Weighted cluster bounds for the t–J–V model on the honeycomb lattice at n = 3/4

Spin-½ electrons move on an infinite two-dimensional lattice with sites A and B in each cell, and the operators c are projected so that no site is doubly occupied. Each cell's bonds, with the far end's cell offset in brackets, are A–B, B–A(1,0), B–A(0,1). Each site has three bonds.

  H = Σ_bonds [−t T_ij + V n_i n_j + J(S_i·S_j − (1/4) n_i n_j)],

with T_ij = Σ_σ (c†_iσ c_jσ + h.c.), n_i = n_i↑ + n_i↓ and S_i the spin at i. Here t = 1, V = 0.5 and J = 0.3. There are n = 3/4 electrons per site, or 3/2 per cell, and e is the ground-state energy per site. How well do clusters of 2 to 10 sites bound e from below?

Bounds are rounded outwards (lower ones down, upper ones up), and a tiny safety margin can shift even round values. Unless stated otherwise, gaps and percentages come from the printed numbers.

Single bonds. First write H as a sum of two-site operators h.
  3 per cell: h = −T_12 + 0.3 S_1·S_2 + 0.425 n_1 n_2. With N = 0 to 2 electrons the lowest levels are 0, −1 and 0.2.
A bond holds N = 3/2 on average, and the cheapest mixture has N = 1 and 2, with weights 1/2 and 1/2, so e ≥ 3/2 × [1/2 × (−1) + 1/2 × (0.2)] = −0.6000.

Upper bounds come from trial states. Uncorrelated sites, filled at random, have energy 459/1280. A Fermi sea with one fixed spin direction on each site (a net spin of 0.38 per site) gives e ≤ −0.1495. Separate strips holding 11/12 of the bonds, in matrix-product states of bond dimension 120, give e ≤ −0.2557. A gap is the distance from a lower bound to −0.2557, relative to the energy 459/1280 + 0.2557 ≈ 0.6143 gained over the uncorrelated sites.

Anderson's clusters. Averaging a ground state over the lattice's symmetries keeps its energy and gives equivalent terms equal means. All sites are equivalent. So if a cluster operator h has the same total coefficient, for each type of term, as one cell of H − μ Σ n_i, then 2e − 1.5μ = ⟨h⟩, which is at least the lowest level λ of h over all sectors of particle number and Sᶻ. Each bound has its own best μ, and a cluster's means refer to a mixture of the lowest states of h with the right density. The table gives the lower bound on e when each total is shared equally, and when the shares are optimized. Sites are named by position, so B10 is site B of cell (1,0).
row | sites | shape | bonds | largest sector | equal weights | optimized | gap | seconds
(a) | A00 B00 A01 | path | 2 | 6 | −0.6382 | −0.5719 | 51% | <0.1
(b) | A00 B00 A01 A10 | star | 3 | 12 | −0.7107 | −0.4958 | 39% | <0.1
(c) | A01 B01 A10 B10 A11 | path | 4 | 30 | −0.5673 | −0.5004 | 40% | 0.1
(d) | A00 B00 A01 B01 A10 | tree | 4 | 30 | −0.5975 | −0.4511 | 32% | 0.2
(e) | B00 A01 B01 A10 B10 A11 | 6-ring | 6 | 90 | −0.4293 | −0.4293 | 28% | <0.1
(f) | A01 B01 A02 B10 A11 B11 | tree | 5 | 90 | −0.5830 | −0.4251 | 28% | 0.2
(g) | A00 B00 A01 B01 A10 B10 A11 | 6-ring, one dangling site | 7 | 210 | −0.4727 | −0.4195 | 27% | 0.4
(h) | A01 B01 A02 B02 B10 A11 B11 | tree | 6 | 210 | −0.5691 | −0.4186 | 27% | 0.6
(i) | A01 B01 A02 B02 B10 A11 B11 A12 | 6-ring, two dangling sites | 8 | 560 | −0.5047 | −0.4079 | 25% | 1
(j) | A01 B01 A02 A10 B10 A11 B11 A20 | tree | 7 | 560 | −0.5972 | −0.4032 | 24% | 1
(k) | A01 B01 A02 B02 B10 A11 B11 A12 A21 | 6-ring, three dangling sites | 9 | 1680 | −0.4978 | −0.3904 | 22% | 2
(l) | B00 A01 B01 A02 B02 A10 B10 A11 B11 A12 | two 6-rings | 11 | 4200 | −0.4113 | −0.3838 | 21% | 5
(m) | A01 B01 A02 B02 B10 A11 B11 A12 B12 A21 | 6-ring, four dangling sites | 10 | 4200 | −0.5005 | −0.3798 | 20% | 10
With equal weights (b), (f), (g), (h), (i), (j), (k) and (m) each lose to some smaller cluster. Optimized, (i) with 8 sites beats every equal-weight row. At equal size, optimized (f) beats (e), (h) beats (g), (j) beats (i) and (m) beats (l) despite having fewer bonds.

Number the sites as listed, from 1. Row (a) has bonds 12 23. Its optimized weights, at μ = 3.94, round to
  h = −3(T_12 + T_23)/2 + 0.9(S_1·S_2 + S_2·S_3)/2 + 1.275(n_1 n_2 + n_2 n_3)/2 − 4.05(n_1 + n_3)/2 − 3.83 n_2.
With 0, 1, 2, … electrons the lowest levels are about 0.00, −5.23, −7.053, −7.055. The proved minimum gives e ≥ [−7.0551 + 3.94 × 1.5]/2 ≥ −0.5726. A separate certificate, not shown, has less rounded coefficients, and its own minimum over all particle numbers gives −0.5719.

Row (d) has bonds 12 23 25 34. Its optimized weights, at μ = 2.8, round to
  h = −1.27(T_12 + T_25)/2 − 1.11 T_23 − 0.62 T_34 + 0.56(S_1·S_2 + S_2·S_5)/2 + 0.29 S_2·S_3 + 0.05 S_3·S_4 + 1.285(n_1 n_2 + n_2 n_5)/2 + 0.11 n_2 n_3 − 0.12 n_3 n_4 − 1.55(n_1 + n_5)/2 − 2.77 n_2 − 1.08 n_3 − 0.2 n_4.
The levels are about 0.00, −3.58, −4.77, −5.105, −5.102, −4.70. The proved minimum gives e ≥ [−5.1053 + 2.8 × 1.5]/2 ≥ −0.4527. A separate certificate with less rounded coefficients gives −0.4511.

Row (f) has bonds 12 23 25 45 56. Its optimized weights, at μ = 2.9, round to
  h = −1.7(T_12 + T_23 + T_45 + T_56)/4 − 1.3 T_25 + 0.57(S_1·S_2 + S_2·S_3 + S_4·S_5 + S_5·S_6)/4 + 0.33 S_2·S_5 + 1.845(n_1 n_2 + n_2 n_3 + n_4 n_5 + n_5 n_6)/4 − 0.57 n_2 n_5 − 2.43(n_1 + n_3 + n_4 + n_6)/4 − 3.37(n_2 + n_5)/2.
The levels are about 0.00, −3.13, −4.66, −4.93, −5.201, −5.199, −4.90. The proved minimum gives e ≥ [−5.2010 + 2.9 × 1.5]/2 = −0.4255. A separate certificate with less rounded coefficients gives −0.4251.

Row (k) has bonds 12 23 26 34 48 56 67 78 79. In its certificate, at μ = 2.57, h is the sum over rows of the coefficient times the average of the operators.
operators | equal share | mean at equal shares (uncertified) | optimized coefficient, rounded
T_ij, total −3:
  T_12, T_79 | 2/9 | 0.39 | −0.45
  T_23, T_78 | 2/9 | 0.55 | −0.65
  T_26, T_67 | 2/9 | 0.54 | −1.3
  T_34, T_48 | 2/9 | 0.46 | −0.37
  T_56 | 1/9 | 0.30 | −0.23
S_i·S_j, total 0.9:
  S_1·S_2, S_7·S_9 | 2/9 | −0.25 | 0.1
  S_2·S_3, S_7·S_8 | 2/9 | −0.06 | 0.26
  S_2·S_6, S_6·S_7 | 2/9 | −0.03 | 0.4
  S_3·S_4, S_4·S_8 | 2/9 | −0.22 | 0.11
  S_5·S_6 | 1/9 | −0.34 | 0.03
n_i n_j, total 1.275:
  n_1 n_2, n_7 n_9 | 2/9 | 0.49 | 0.34
  n_2 n_3, n_7 n_8 | 2/9 | 0.34 | 0.38
  n_2 n_6, n_6 n_7 | 2/9 | 0.30 | 0.215
  n_3 n_4, n_4 n_8 | 2/9 | 0.48 | −0.03
  n_5 n_6 | 1/9 | 0.59 | 0.37
n_i, total −5.14:
  n_1, n_9 | 2/9 | 0.91 | −0.44
  n_2, n_7 | 2/9 | 0.58 | −2.11
  n_3, n_8 | 2/9 | 0.73 | −0.75
  n_4 | 1/9 | 0.74 | −0.13
  n_5 | 1/9 | 0.93 | −0.36
  n_6 | 1/9 | 0.65 | −1.35
The levels are about 0.00, −2.19, −3.45, −4.04, −4.39, −4.58, −4.635, −4.636, −4.53, −4.24. The proved minimum gives e ≥ [−4.6358 + 2.57 × 1.5]/2 = −0.3904. Equal weights let ⟨n_5⟩ exceed ⟨n_2⟩ by 0.35, and the optimum brings both to about 0.75.

Reweighting (k) gains 0.1074, or 44% of its gap at equal weights. By the unrounded bounds of separate runs, reweighting only n_i gives 76% of that gain, only n_i n_j gives 60%, only S_i·S_j gives 22% and only T_ij gives 20%. Reweighting all but n_i gives 90%, all but n_i n_j gives over 99%, all but S_i·S_j gives 90% and all but T_ij gives 95%.

The gap 0.1347 of (k) splits among the terms of H by the difference of their uncertified means:
term | coefficient per site | mean in the bound | in the best trial state | part of the gap
T_ij | −1.5 | 0.4272 | 0.3545 | 0.109
S_i·S_j | 0.45 | −0.1780 | −0.1279 | 0.023
n_i n_j | 0.6375 | 0.5186 | 0.5231 | 0.003

Result: −0.3798 ≤ e ≤ −0.2557, a gap of 20%. The lower bound comes from row (m), by a separate certificate that is not shown. The best mean-field energy found, −0.1495, is too high by 0.1062 to 0.2303.